Ising model on the AlB₂-type lattice, with J₁, J₂, J₃′, J₄ and h

The infinite AlB₂-type lattice consists of the integer points (x, y, z) with z even and x − y divisible by 3 (type A), or z odd and x − y not divisible by 3 (type B), with metric R² = 2x² + 2xy + 2y² + z². Each site has a spin σ = ±1, and H = Σ J σᵢσⱼ − Σ h σᵢ, counting each pair once, with couplings labelled by symmetry class.

class | R² | example | pairs per site
1 | 2 | (1,0,1) to (0,1,1), B–B | 1
2 | 3 | (0,0,0) to (1,0,1), A–B | 4
3′ | 4 | (0,0,0) to (0,0,2), A–A | 1/3
4 | 6 | (0,1,−1) to (1,0,1), B–B, Δz = ±2 | 2

Bound the ground-state energy per site, E₀, for (J₁, J₂, J₃′, J₄, h) = (3, 1, 1, −1, 5), (10, 11, 10, 8, 138), (3, 1, 1, 1, 1) and (−8, 2, 3, 3, 2).

With spatial averages M = ⟨σ⟩ and C = ⟨σᵢσⱼ⟩, the energy per site is E = J₁C₁ + 4J₂C₂ + (1/3)J₃′C₃′ + 2J₄C₄ − (1/3)hM_A − (2/3)hM_B. An inequality that holds in every state of a small cluster can be averaged over all the cluster's symmetry images. That makes it a linear constraint on these moments in any configuration, periodic or not. Below, a, b, c, … are the values on a cluster's sites, in order, and brackets give the classes of their pairs. Each step adds a constraint that the last optimum violates, and minimizes E again. The steps were picked from a wider search, with the final certificate known.

For (3, 1, 1, −1, 5), E = −(5/3)M_A − (10/3)M_B + 3C₁ + 4C₂ + (1/3)C₃′ − 2C₄. Term by term, E ≥ −43/3 at the moments (M_A, M_B, C₁, C₂, C₃′, C₄) = (1, 1, −1, −1, −1, 1).
On the pair a (0,0,0), b (1,0,1) [types AB; in class 2], L₁ = ⟨(1−a)(1−b)⟩ = 1 − M_A − M_B + C₂ ≥ 0. It was −2 at the last optimum; now linear programming gives E ≥ −11 at (−1, 1, −1, −1, −1, 1).
On (1,0,1), (0,1,1) [types BB; in class 1], L₂ = ⟨(1−a)(1−b)⟩ = 1 − 2M_B + C₁ ≥ 0. It was −2; now E ≥ −28/3 at (0, 0, −1, −1, −1, 1).
On the triangle a (0,0,0), b (1,0,1), c (0,1,1) [types ABB; bc in class 1; ab, ac in 2], ⟨(a+b+c)²⟩ = 3 + 2C₁ + 4C₂ ≥ 1, as the sum is odd, so L₃ = 1 + C₁ + 2C₂ ≥ 0. It was −2; now E ≥ −7 at (1, 0, −1, 0, −1, 1).
On (0,0,0), (0,0,2) [types AA; in class 3′], L₄ = ⟨(1−a)(1−b)⟩ = 1 − 2M_A + C₃′ ≥ 0. It was −2; now E ≥ −19/3 at (1, 0, −1, 0, 1, 1).
The certificate is E + 19/3 = L₁ + (7/6)L₂ + (3/2)L₃ + (1/3)L₄ + (1/3)(1 + C₁) + 2(1 − C₄), in which no term is negative. From above, a search of periodic cells suggests σ = −1 only where 4x − 4y + 3z ≡ 1, 11 mod 12 (6-site cell). Per cell 6 of 6, 12 of 24, 0 of 2 and 0 of 12 pairs are antiparallel, which matches the optimum, so E₀ = −19/3.
Relative to the ordering energy (a uniformly random configuration’s energy minus this one’s), 19/3, the gap went 126%, 74%, 47%, 11%, 0, and dropping one constraint reopens it to 21% (L₁), 37% (L₂), 47% (L₃) or 11% (L₄). For general couplings the multipliers are (h − 2J₃′)/3 on L₁, (2J₃′ + h)/6 on L₂, (12J₂ + 2J₃′ − h)/6 on L₃, J₃′/3 on L₄, (3J₁ − 6J₂ − 2J₃′)/3 on (1 + C₁) and −2J₄ on (1 − C₄). Varying J₂ alone, the proof holds for 1/4 ≤ J₂ ≤ 7/6.

For (10, 11, 10, 8, 138), E = −46M_A − 92M_B + 10C₁ + 44C₂ + (10/3)C₃′ + 16C₄. With L₁ to L₄, E ≥ −304/3 at (0, 1, 1, 0, −1, −1).
On (0,1,−1), (1,0,1) [types BB; in class 4], L₅ = ⟨(1−a)(1−b)⟩ = 1 − 2M_B + C₄ ≥ 0. It was −2; now E ≥ −214/3 at (0, 1/2, 0, −1/2, −1, 0).
On (0,0,0), (1,0,1), (0,0,2) [types ABA; ab, bc in 2; ac in 3′], (a+b+c)² ≥ 1 gives L₆ = 1 + 2C₂ + C₃′ ≥ 0. It was −1; now E ≥ −634/9 at (1/3, 1/3, −1/3, −1/3, −1/3, −1/3).
On the tetrahedron a (0,0,0), b (1,0,1), c (0,1,1), d (0,0,2) [types ABBA; bc in 1; ab, ac, bd, cd in 2; ad in 3′], ⟨(a+b+c+d−1)²⟩ = 5 − 4M_A − 4M_B + 2C₁ + 8C₂ + 2C₃′ ≥ 1, so L₇ = 2 − 2M_A − 2M_B + C₁ + 4C₂ + C₃′ ≥ 0. It was −4/3; now E ≥ −208/3 at (0, 1, 1, 0, −1, 1).
The certificate is E + 208/3 = 40L₁ + 9L₂ + 2L₄ + 16L₅ + L₇ + (1/3)(1 + C₃′). Take σ = −1 only where z ≡ 0 mod 4 (6-site cell). Per cell 0 of 6, 12 of 24, 2 of 2 and 0 of 12 pairs are antiparallel, which matches the optimum, so E₀ = −208/3.
Relative to the ordering energy, 208/3, the gap went 46%, 2.9%, 1.6%, 0, and dropping one constraint reopens it to 57% (L₁), 25% (L₂), 5.8% (L₄), 46% (L₅) or 1.6% (L₇). The simpler choice of σ = −1 only where x − y ≡ 2 mod 3 (3-site cell) has moments (1, 0, −1, 0, 1, −1), so the certificate's nonzero term is 1 + C₃′ = 2, and it lies (1/3)·2 = 2/3 above the lower bound.

For (3, 1, 1, 1, 1), E = −(1/3)M_A − (2/3)M_B + 3C₁ + 4C₂ + (1/3)C₃′ + 2C₄. With L₁ to L₇, E ≥ −16/3 at (0, 0, −1, 0, −1, −1).
The certificate is E + 16/3 = (1/6)L₂ + (5/3)L₃ + (1/6)L₇ + (1 + C₁) + (1/6)(1 + C₃′) + 2(1 + C₄). Take σ = −1 only where 4x − 4y + 3z ≡ 0, 5, 11 mod 12 (6-site cell). Per cell 6 of 6, 12 of 24, 2 of 2 and 12 of 12 pairs are antiparallel, which matches the optimum, so E₀ = −16/3.
Relative to the ordering energy, 16/3, dropping one constraint reopens the gap to 56% (L₃). Dropping just L₂ or L₇ costs nothing. As M_A = (1/2)L₂ + L₃ − (1/2)L₇ − (1 + C₁) + (1/2)(1 + C₃′), any configuration within ε of E₀ has −3ε ≤ M_A ≤ 3ε.

For (−8, 2, 3, 3, 2), E = −(2/3)M_A − (4/3)M_B − 8C₁ + 8C₂ + C₃′ + 6C₄. With L₁ to L₇, E ≥ −21 at (0, 0, 1, −1, 1, −1).
On (0,1,−1), (0,0,0), (1,0,1) [types BAB; ab, bc in 2; ac in 4], (a+b+c)² ≥ 1 gives L₈ = 1 + 2C₂ + C₄ ≥ 0. It was −2; now E ≥ −15 at (0, 0, 1, 0, −1, −1).
The certificate is E + 15 = (1/3)L₄ + (2/3)L₅ + (2/3)L₆ + (10/3)L₈ + 8(1 − C₁) + 2(1 + C₄). Take σ = −1 only where z ≡ 0, 1 mod 4 (6-site cell). Per cell 0 of 6, 12 of 24, 2 of 2 and 12 of 12 pairs are antiparallel, which matches the optimum, so E₀ = −15.
Relative to the ordering energy, 15, the gap went 40%, 0, and dropping one constraint reopens it to 4.4% (L₄), 8.9% (L₅) or 40% (L₈). Dropping just L₆ costs nothing. For general couplings the multipliers are h/6 on L₄, h/3 on L₅, (2J₃′ − h)/6 on L₆, (12J₂ − 2J₃′ + h)/6 on L₈, −J₁ on (1 − C₁) and (2J₃′ + 12J₄ − 12J₂ − 3h)/6 on (1 + C₄). Varying h alone, the proof holds for 0 ≤ h ≤ 6. Above 6 the structure is beaten by σ = −1 only where z ≡ 1 mod 4 (6-site cell), with moments (1, 0, 1, 0, 1, −1).

The searches whose results were kept took 0.9 s.